The ⁵L terms of h¹⁶ with Coulomb repulsion on a sphere: a test of Hund's first rule by pair counting

16 electrons occupy the 22 states of one l = 5 shell, without spin–orbit coupling. With n_λ the number of pairs of orbital angular momentum λ,
H = 100 n₀ + 24 n₁ + 26 n₂ + n₃ + 4 n₄ − 11 n₅ − 5 n₆ − 16 n₇ − 5 n₈ − 14 n₉ + 21 n₁₀,
scaled and rounded from Coulomb repulsion on a sphere's surface, less its monopole part. Bound E, the lowest of the 26 ⁵L terms, and compare it with the term that Hund's rules pick.

Bounds are rounded outwards (lower ones down, upper ones up), the certificate's collected terms down, and the distance to Hund's term up. Gaps and percentages come from the printed numbers.

Hund's term ⁷U occurs once and contains the determinant with m = 5, …, −5 up and m = 5, 4, 3, 2, 1 down. That has n₀ = 5/11, n₁ = 48/11, n₂ = 25/11, n₃ = 413/39, n₄ = 45/11, n₅ = 52/3, n₆ = 65/11, n₇ = 420/17, n₈ = 85/11, n₉ ≈ 33.01 and n₁₀ = 105/11, so, from the unrounded numbers, E(⁷U) ≈ −679.57.

Minimizing ⟨H⟩ over mean n_λ ≥ 0, under conditions that every state obeys, bounds E from below. Of the 120 pairs, spin 2 makes Y = n₁ + n₃ + n₅ + n₇ + n₉ = S(S + 1)/2 + 3·16·14/8 = 87 triplets. L = 8 fixes X = 2 n₁ + 6 n₂ + 12 n₃ + 20 n₄ + 30 n₅ + 42 n₆ + 56 n₇ + 72 n₈ + 90 n₉ + 110 n₁₀ at 72 + 16·14·30 = 6792. So E ≥ −1557.0, at n₆ = 76/5, n₇ = 87 and n₈ = 89/5. The squares of the charge and spin multipoles of rank k ≤ 10 can't be negative: G_k = 16 + 2 Σ R_k n_λ ≥ 0 and G′_k = 48 + 2 (Σ_(λ odd) − 3 Σ_(λ even)) R_k n_λ ≥ 0, with the 6j symbol R_k = 11(−1)^λ{5 5 λ; 5 5 k}. The six holes form pairs too. In a channel of w = 2λ + 1 (singlet) or 3(2λ + 1) (triplet) states, reordering the operators counts h_λ = n_λ + w(1 − 2·16/22) ≥ 0 of them, so n₀ ≥ 5/11, n₁ ≥ 45/11, n₂ ≥ 25/11, n₃ ≥ 105/11, n₄ ≥ 45/11, n₅ ≥ 15, n₆ ≥ 65/11, n₇ ≥ 225/11, n₈ ≥ 85/11, n₉ ≥ 285/11 and n₁₀ ≥ 105/11. With v particles unpaired (the seniority), the quasi-spin Casimir gives n₀ = (16 − v)(8 − v)/44. The levels divide into 3 with v = 4 and 23 with v = 6, so n₀ ≤ 12/11.

Each step imposes the violated condition that raises the bound most. Only the closest runners-up are named, and bounds come from the unrounded minima.
1. G₂ = 16 + (390 n₀ + 351 n₁ + 277 n₂ + 176 n₃ + 60 n₄ − 55 n₅ − 149 n₆ − 198 n₇ − 174 n₈ − 45 n₉ + 225 n₁₀)/195 is −99.8 there. Imposing G₂ ≥ 0 gives E ≥ −1034.7, at n₄ = 834/29, n₅ ≈ 29.86, n₆ = 123/29 and n₉ ≈ 57.14. In its place, n₁₀ ≥ 105/11 would give −1286.7, n₁ ≥ 45/11 would give −1393.4 and n₃ ≥ 105/11 would give −1394.8.
2. G₄ = 16 + (234 n₀ + 156 n₁ + 36 n₂ − 69 n₃ − 107 n₄ − 60 n₅ + 36 n₆ + 96 n₇ + 36 n₈ − 108 n₉ + 36 n₁₀)/117 is −77.1 there. Imposing G₄ ≥ 0 gives E ≥ −774.0, at n₃ ≈ 27.95, n₆ ≈ 23.73, n₇ ≈ 25.71, n₉ ≈ 33.33 and n₁₀ = 473/51. In its place, n₁₀ ≥ 105/11 would give −882.6, G′₉ (which was −52) would give −940.2 and n₁ ≥ 45/11 would give −959.6.
3. G₆ = 16 + (13260 n₀ + 3978 n₁ − 5066 n₂ − 5032 n₃ + 2040 n₄ + 5015 n₅ − 1271 n₆ − 4878 n₇ + 4614 n₈ − 1665 n₉ + 225 n₁₀)/6630 is −36.7 there. Imposing G₆ ≥ 0 gives E ≥ −728.5, at n₁ = 832/55, n₃ ≈ 5.26, n₅ = 245/39, n₆ = 33, n₇ ≈ 9.00 and n₉ ≈ 51.34. In its place, n₅ ≥ 15 would give −734.4.
4. Imposing n₀ ≥ 5/11 gives E ≥ −702.0, at n₀ = 5/11, n₁ ≈ 14.44, n₃ ≈ 5.64, n₅ ≈ 6.25, n₆ = 358/11, n₇ ≈ 9.38 and n₉ ≈ 51.28. In its place, G₁₀ (which was −12) would give −709.9.
5. G₁₀ = 16 + (352716 n₀ − 293930 n₁ + 203490 n₂ − 116280 n₃ + 54264 n₄ − 20349 n₅ + 5985 n₆ − 1330 n₇ + 210 n₈ − 21 n₉ + n₁₀)/176358 is −10.6 there. Imposing G₁₀ ≥ 0 gives E ≥ −686.1, at n₀ = 5/11, n₁ ≈ 13.07, n₄ ≈ 16.08, n₅ ≈ 3.32, n₆ ≈ 14.69, n₇ ≈ 24.19, n₉ ≈ 46.41 and n₁₀ ≈ 1.78. In its place, n₁₀ ≥ 105/11 would give −687.3.
6. Imposing n₂ ≥ 25/11 gives E ≥ −683.5, at n₀ = 5/11, n₁ ≈ 13.44, n₂ = 25/11, n₄ ≈ 9.51, n₅ ≈ 5.23, n₆ ≈ 20.51, n₇ ≈ 18.66, n₉ ≈ 49.67 and n₁₀ ≈ 0.255. In its place, G′₃ (which was −72) would give −683.6.
7. Imposing n₁₀ ≥ 105/11 gives E ≥ −676.9, at n₀ = 5/11, n₁ ≈ 4.51, n₂ = 25/11, n₃ ≈ 9.64, n₅ ≈ 20.06, n₆ = 228/11, n₇ ≈ 18.22, n₉ ≈ 34.57 and n₁₀ = 105/11. In its place, G₅ (which was −38) would give −680.4.
8. Imposing n₄ ≥ 45/11 gives E ≥ −673.6, at n₀ = 5/11, n₁ ≈ 4.59, n₂ = 25/11, n₃ ≈ 7.93, n₄ = 45/11, n₅ ≈ 18.74, n₆ = 183/11, n₇ ≈ 21.62, n₉ ≈ 34.11 and n₁₀ = 105/11. In its place, G′₄ (which was −12) would give −675.0.
9. Imposing n₈ ≥ 85/11 gives E ≥ −672.5, at n₀ = 5/11, n₁ ≈ 2.65, n₂ = 25/11, n₃ ≈ 13.47, n₄ = 45/11, n₅ ≈ 17.23, n₆ = 98/11, n₇ ≈ 23.43, n₈ = 85/11, n₉ ≈ 30.22 and n₁₀ = 105/11. In its place, G₅ (which was −17) would give −672.7.
10. Imposing n₁ ≥ 45/11 gives E ≥ −658.9, at n₀ = 5/11, n₁ = 45/11, n₂ = 25/11, n₃ = 125/13, n₄ = 45/11, n₅ = 277/13, n₆ = 98/11, n₇ ≈ 21.34, n₈ = 85/11, n₉ ≈ 30.65 and n₁₀ = 105/11.
11. G₅ = 16 − (156 n₀ + 78 n₁ − 22 n₂ − 72 n₃ − 40 n₄ + 33 n₅ + 59 n₆ − 6 n₇ − 66 n₈ + 45 n₉ − 9 n₁₀)/78 is −1.54 there. Imposing G₅ ≥ 0 gives E ≥ −658.1, at n₀ = 5/11, n₁ = 45/11, n₂ = 25/11, n₃ ≈ 9.15, n₄ ≈ 5.35, n₅ ≈ 20.83, n₆ ≈ 7.65, n₇ ≈ 22.42, n₈ = 85/11, n₉ ≈ 30.50 and n₁₀ = 105/11.
12. Imposing n₃ ≥ 105/11 gives E ≥ −657.2, at n₀ = 5/11, n₁ = 45/11, n₂ = 25/11, n₃ = 105/11, n₄ = 325/66, n₅ ≈ 20.47, n₆ = 533/66, n₇ ≈ 22.43, n₈ = 85/11, n₉ ≈ 30.46 and n₁₀ = 105/11.
Now all 31 hold. For a certificate, subtract the conditions with rounded multipliers, collect terms, and give all 120 pairs the lowest coefficient:
H ≥ H − 5.8422 G₂ − 88.245 h₀ − 15.065 h₂ − 17.216 h₁₀ − 0.28223 h₈ − 22.114 h₁ − 1.2602 G₅ − 2.451 h₃ + 9.8575 (Y − 87) + 0.051762 (X − 6792)
≥ −968.0808 + 2.5910 n₀ + 2.5912 n₁ + 2.5912 n₂ + 2.5914 n₃ + 2.5913 n₄ + 2.5913 n₅ + 2.5912 n₆ + 2.5913 n₇ + 2.5913 n₈ + 2.5913 n₉ + 2.5914 n₁₀
≥ −968.0808 + 120·2.5910 ≥ −657.2.

The best ⁵L vector in 151 determinants, with n_λ ≈ 0.46, 4.39, 2.49, 10.91, 5.03, 17.40, 6.99, 24.35, 8.47, 29.95, 9.57, gives E ≤ −629.6. Its excess of 27.6 over −657.2 comes from the certificate's terms (multiplier times value in the unrounded state), led by 5.8422·1.36 for G₂ (29%), 22.114·0.304 for h₁ (24%), 1.2602·4.26 for G₅ (19%), 2.451·1.36 for h₃ (12%) and 15.065·0.217 for h₂ (12%). The linear program (9 ms) leaves a gap of 55% of 50.0, that vector's distance to ⁷U. For O cubic in the fermion operators, O†O + OO† ≥ 0 has no three-body part. These T1 and T2 conditions (0.2 s) raise the bound to −643.3 (gap 27%).
So 36.2 ≤ E − E(⁷U) ≤ 50.0, with the lower bound from the run with T1 and T2, whose own certificate isn't printed. The ⁵L terms obey Hund's first rule, as is proved from step 7 on.

Lower and upper bounds on the lowest term of each of these types, measured from ⁷U:
term | how many | linear program | + T1, T2 | at most
⁵G | 23 | 25.0 | 39.7 | 57.3
⁵H | 23 | 24.5 | 39.0 | 51.9
⁵I | 26 | 23.9 | 38.2 | 52.6
⁵K | 24 | 23.2 | 37.3 | 51.8
⁵L | 26 | 22.3 | 36.2 | 50.0
⁵M | 21 | 21.4 | 35.0 | 49.6
⁵N | 21 | 20.4 | 33.6 | 46.8
⁵O | 17 | 19.2 | 32.1 | 46.3
⁵Q | 15 | 18.0 | 30.5 | 49.5